Which solvable potential comes closest to a Cornell potential with a Gaussian contact term for bottomonium?

In the continuum in three dimensions, H = −0.2∇² + V(r), in GeV and GeV⁻¹, for two quarks of mass 5, with V(r) = −0.5/r + 0.18r − 0.6e^(−r²). With n radial nodes, bound the levels (n = 0, ℓ = 3), (n = 0, ℓ = 4), (n = 0, ℓ = 6) and (n = 2, ℓ = 3) by pointwise comparison with solvable potentials. Errors, in brackets, are relative to the kinetic energy.

Bounds are rounded outwards (lower ones down, upper ones up). Errors and the gap come from the printed numbers.

Let U be V plus the centrifugal term. If U − W ≥ c everywhere, min–max puts each level above c plus W's level, and U − W ≤ c puts it below. Each c is proved in interval arithmetic, for rounded parameters. Only some of the forms tried are listed. On each side the last is the best, leaving aside any that barely improves on a simpler one. Errors are measured from the middle of the node count's interval.

For n = 0, ℓ = 3, U = −0.5/r + 0.18r − 0.6e^(−r²) + 2.4/r², and a validated node count gives 0.77711 < E < 0.77712, with a kinetic energy near 0.382.
- The Coulomb form, W = 0.2[s(s − 1)/r² − b/r], has the level 0.2[−b²/(2n + 2s)²]. With s = 4 and b = 10.6: W = 2.4/r² − 2.12/r and U − W ≥ 1.0799, tightest at r ≈ 3.0. Adding 0.2[−(10.6/8)²] ≈ −0.3511 gives E ≥ 0.728 (13%).
- The Pöschl–Teller form, W = 0.2[α²s(s − 1)/sinh²(αr) − α²b(b + 1) sech²(αr)], has the level 0.2[−α²(b − s − 2n)²] if b > s + 2n. With α = 0.16, s = 3.32 and b = 16.6: W = 0.039436288/sinh²(0.16r) − 1.4958592 sech²(0.16r) and U − W ≥ 1.67901, tightest at r ≈ 2.5. Adding 0.2[−(0.16·13.28)²] ≈ −0.90296 gives E ≥ 0.7760 (0.29%).
- From below, the search found no gain from moving s away from 4 in the Coulomb form.
- The oscillator form, W = 0.2[s(s − 1)/r² + b²r²], has the level 0.2[b(4n + 2s + 1)]. With s = 4 and b = 0.417: W = 2.4/r² + 0.0347778r² and U − W ≤ 0.0639, tightest at r ≈ 3.3. Adding 0.2[0.417·9] ≈ 0.7506 gives E ≤ 0.815 (9.9%).
- The trigonometric Rosen–Morse form, W = 0.2[s(s − 1)α²/sin²(αr) − bα cot(αr)], has the level 0.2[−b²/(2n + 2s)² + α²(n + s)²] inside a wall at π/α. With α = 0.33, s = 4.47 and b = 8.56: W = 0.337827402/sin²(0.33r) − 0.56496 cot(0.33r) and U − W ≤ 0.52981, tightest at r ≈ 2.2 and 3.9. Adding 0.2[1.4751² − (8.56/8.94)²] ≈ 0.25182 gives E ≤ 0.7817 (1.2%).
- From above, the search found no gain from moving s away from 4 in the oscillator form.
The gap is 1.5%. This is how far the two best curves lie from U:
r | 1.6 | 2.3 | 3.1 | 4.1 | 5.1
probability inside r | 2% | 15% | 49% | 86% | 98%
Pöschl–Teller, below | 0.00079 | 0.00011 | 0.00038 | 0.00035 | 0.00413
trigonometric Rosen–Morse, above | 0.02549 | 0.00023 | 0.00230 | 0.00033 | 0.02335

For n = 0, ℓ = 4, U = −0.5/r + 0.18r − 0.6e^(−r²) + 4/r², and a validated node count gives 0.94285 < E < 0.94286, with a kinetic energy near 0.411.
- Coulomb, with s = 5 and b = 13.9: W = 4/r² − 2.78/r and U − W ≥ 1.2812, tightest at r ≈ 3.6. Adding 0.2[−(13.9/10)²] ≈ −0.3864 gives E ≥ 0.894 (12%).
- Pöschl–Teller, with α = 0.15, s = 4.45 and b = 18.3: W = 0.06908625/sinh²(0.15r) − 1.589355 sech²(0.15r) and U − W ≥ 1.80492, tightest at r ≈ 2.7. Adding 0.2[−(0.15·13.85)²] ≈ −0.86320 gives E ≥ 0.9417 (0.28%).
- Oscillator, with s = 5 and b = 0.373: W = 4/r² + 0.0278258r² and U − W ≤ 0.1507, tightest at r ≈ 3.8. Adding 0.2[0.373·11] ≈ 0.8206 gives E ≤ 0.972 (7.1%).
- Trigonometric Rosen–Morse, with α = 0.27, s = 5.92 and b = 12.9: W = 0.424662912/sin²(0.27r) − 0.6966 cot(0.27r) and U − W ≤ 0.67204, tightest at r ≈ 2.7 and 4.5. Adding 0.2[1.5984² − (12.9/11.84)²] ≈ 0.273563 gives E ≤ 0.9457 (0.69%).

For n = 0, ℓ = 6, U = −0.5/r + 0.18r − 0.6e^(−r²) + 8.4/r², and a validated node count gives 1.226457 < E < 1.226458, with a kinetic energy near 0.482.
- Coulomb, with s = 7 and b = 21.6: W = 8.4/r² − 4.32/r and U − W ≥ 1.6584, tightest at r ≈ 4.6. Adding 0.2[−(21.6/14)²] ≈ −0.4761 gives E ≥ 1.182 (9.2%).
- Pöschl–Teller, with α = 0.12, s = 6.43 and b = 25.4: W = 0.100554912/sinh²(0.12r) − 1.9312128 sech²(0.12r) and U − W ≥ 2.261932, tightest at r ≈ 5.4. Adding 0.2[−(0.12·18.97)²] ≈ −1.036399 gives E ≥ 1.22553 (0.19%).
- Oscillator, with s = 7 and b = 0.321: W = 8.4/r² + 0.0206082r² and U − W ≤ 0.2852, tightest at r ≈ 4.9. Adding 0.2[0.321·15] ≈ 0.9630 gives E ≤ 1.249 (4.7%).
- Trigonometric Rosen–Morse, with α = 0.2, s = 8.78 and b = 23.3: W = 0.5464672/sin²(0.2r) − 0.932 cot(0.2r) and U − W ≤ 0.96334, tightest at r ≈ 3.8 and 5.9. Adding 0.2[1.756² − (23.3/17.56)²] ≈ 0.26459 gives E ≤ 1.2280 (0.32%).

For n = 2, ℓ = 3, U = −0.5/r + 0.18r − 0.6e^(−r²) + 2.4/r², and a validated node count gives 1.26541 < E < 1.26542, with a kinetic energy near 0.524.
- Coulomb, with s = 4 and b = 17.7: W = 2.4/r² − 3.54/r and U − W ≥ 1.4794, tightest at r ≈ 4.1. Adding 0.2[−(17.7/12)²] ≈ −0.4351 gives E ≥ 1.044 (42%).
- Pöschl–Teller, with α = 0.13, s = 3.26 and b = 23.3: W = 0.024902488/sinh²(0.13r) − 1.9137222 sech²(0.13r) and U − W ≥ 2.12811, tightest at r ≈ 2.1 and 6.1. Adding 0.2[−(0.13·16.04)²] ≈ −0.869612 gives E ≥ 1.2584 (1.3%).
- Oscillator, with s = 4 and b = 0.305: W = 2.4/r² + 0.018605r² and U − W ≤ 0.3371, tightest at r ≈ 5.3. Adding 0.2[0.305·17] ≈ 1.0370 gives E ≤ 1.375 (21%).
- Trigonometric Rosen–Morse, with α = 0.26, s = 4.81 and b = 12.4: W = 0.247768872/sin²(0.26r) − 0.6448 cot(0.26r) and U − W ≤ 0.8231, tightest at r ≈ 1.9 and 6.2. Adding 0.2[1.7706² − (12.4/13.62)²] ≈ 0.4612 gives E ≤ 1.285 (3.7%).

By these comparisons, the step from (n = 0, ℓ = 6) up to (n = 2, ℓ = 3) is between 0.030 and 0.060, which proves their order.